Moment hierarchy for the mixed-spin (1, 1/2) Heisenberg model on the dice lattice

Spins 1 (A sites) and 1/2 (B sites) sit on the infinite dice lattice (the dual of the tiling 3.6.3.6). Its 2D cell has three sites (A, B1, B2), and B1(1,0) is B1 shifted by (1,0) cells. Each cell's six bonds are equivalent, with J = 1: A–B1, A–B1(1,0), A–B1(0,1), A–B2, A–B2(−1,0), A–B2(0,−1).
H = Σ J Sᵢ·Sⱼ counts each bond once, with ħ = 1. Bound the ground-state energy per site, e.

Bounds and proved ranges are rounded outwards (lower ends down, upper ends up). Gaps and percentages come from the printed numbers.

Let c be the mean of ⟨S·S⟩ over the bonds. Then e = 2c. Squares give a first bound. Their four-spin terms cancel by S×S = iS, and an unbonded pair is given its extreme S·S.
Let S be A's spin, and L the sum over B1, B1(1,0), B1(0,1), B2, B2(−1,0), B2(0,−1). For U = −4S − L + iS×L and V = 4 + S·L,
  0 ≤ U†·U + V² = 48 + 21S·L + 3L².
On average S·L = 6c and L² ≤ 12, so 126c ≥ −84.
Multiplying by 1/63 gives e ≥ −1.3334.

Any state bounds e from above. These repeat a unit along the given cell vectors, perhaps with commuting or disjoint gates on top, so that interval arithmetic can evaluate them on the infinite lattice.
optimized unit | repeated by | e ≤
three unentangled spins | (1,0) (0,1) | −1 + 10⁻⁶
three spins with 6 commuting gates exp(−iθSᶻSᶻ), one a bond, in local axes | (1,0) (0,1) | −1.1797
one 13-site and one 11-site cluster | (3,−2) (1,2) | −1.1379
one 12-site cluster joined by two 4-site and one 3-site gate | (2,0) (0,2) | −1.2042

The matrix ⟨P†Q⟩ over any list of operators is positive semidefinite in every state. A ground state averaged over symmetries keeps its energy, so entries can be equated under translations and 12 point operations, and many vanish or coincide by spin symmetries and time reversal. Optimizing over the remaining entries, or moments, is a semidefinite program, whose dual certificate is verified in interval arithmetic. Lists are centred on A and B1, with 1 included, and reach is the sum of an operator's sites' distances from the centre, in bonds. For example, with A, B1, B2 as sites 0 to 2, the matrix's real part, summed over components, includes
P \ Q | S₀ | S₁ | S₂ | iS₀×S₁ | iS₀×S₂
S₀ | 2 | c | c | −c | −c
S₁ | c | 3/4 | ⟨S₁·S₂⟩ | c | 0
S₂ | c | ⟨S₁·S₂⟩ | 3/4 | 0 | c
iS₀×S₁ | −c | c | 0 | 1 − (1/2)c | 2⟨S₁·S₂⟩ − Re⟨(S₀·S₁)(S₀·S₂)⟩
iS₀×S₂ | −c | 0 | c | 2⟨S₁·S₂⟩ − Re⟨(S₀·S₁)(S₀·S₂)⟩ | 1 − (1/2)c

rung | operators added (how many at each centre) | moments | e ≥ | relative gap to −1.2042 | seconds
1 | Sᵢ to reach 1 (7+4) | 5 | −2.4495 | 103% | <0.1
2 | Sᵢ to reach 6 (91+100) | 75 | −2.4495 | 103% | 0.1
3 | Sᵢ·Sⱼ on bonds to reach 7 (72+72) | 158 | −1.5907 | 32% | 0.2
4 | Sᵢ×Sⱼ on bonds to reach 7 (72+72) | 317 | −1.2691 | 5.4% | 0.9
5 | rank-2 SᵢSⱼ on bonds to reach 7 (72+72) | 317 | −1.2691 | 5.4% | 1
6 | products of spins two steps apart to reach 2 (63+45) | 705 | −1.2533 | 4.1% | 2
7 | three-spin products to reach 3 (108+72) | 1317 | −1.2443 | 3.3% | 6
8 | Sᵢ to reach 8 (157+169); Sᵢ·Sⱼ on bonds to reach 15 (288+288); Sᵢ×Sⱼ on bonds to reach 11 (162+162); rank-2 SᵢSⱼ on bonds to reach 15 (288+288); products of spins two steps apart to reach 4 (207+180); three-spin products to reach 4 (132+84) | 4323 | −1.2404 | 3.0% | 110
Rank 2 is the symmetric traceless part of the tensor product, and pairs two steps apart get all three products. Three-spin products live on connected triples, as Sᵢ(Sⱼ·Sₖ) and Sᵢ·(Sⱼ×Sₖ). The levels of a three-arm star require 3c ≥ −2, but rungs 1, 2 and 3 have −3.674, −3.674 and −2.386. Rung 4 has −1.904.

Starting from rung 7's −1.2443, each group of operators is either dropped or extended by one shell, and the extensions' gains were used to choose rung 8:
operators | e ≥ if dropped | next reach (how many) | moments | e ≥ if extended
Sᵢ | −1.2645 | 7 (133+121) | 1516 | −1.2439
Sᵢ·Sⱼ on bonds | −1.2450 | 9 (114+111) | 1427 | −1.2443
Sᵢ×Sⱼ on bonds | −1.2689 | 9 (114+111) | 1535 | −1.2432
rank-2 SᵢSⱼ on bonds | −1.2443 | 9 (114+111) | 1645 | −1.2443
products of spins two steps apart | −1.2488 | 4 (207+180) | 1848 | −1.2430
three-spin products | −1.2533 | 4 (132+84) | 1484 | −1.2442
Dropping Sᵢ×Sⱼ on bonds costs most, 0.0246 or 61% of that rung's gap. Of the extensions that were run, that of products of spins two steps apart gains most, 0.0013 or 3.2% of that rung's gap. Adding Sᵢ·Sⱼ on bonds gained 0.8588 at first, but only 0.0007 of that is lost by dropping them now.

Rung 8 raises the −1.3334 worked out above to −1.2404, with a separate certificate that isn't printed. So −1.2404 ≤ e ≤ −1.2042, which is 0.2042 to 0.2404 below the unentangled state's −1. Quantum Monte Carlo on 972 sites at temperature 1/20 gives an uncertified −1.2201 ± 0.0002, 56% of the way from the lower bound to the upper. Minimizing and maximizing a mean under rung 7 and e ≤ −1.2042 bounds it too.
symmetry-averaged mean | rung 8, uncertified | proved range
S·S on A–A(1,0) (2 steps) | 0.831 | 0.618 to 0.958
S·S on A–B1(1,1) (3 steps) | −0.401 | −0.527 to −0.229
S·S on A–B1(−1,0) (3 steps) | −0.378 | −0.504 to −0.183
S·S on A–A(1,1) (4 steps) | 0.735 | ≥ 0.247
S·S on A–A(2,0) (4 steps) | 0.712 | ≥ 0.137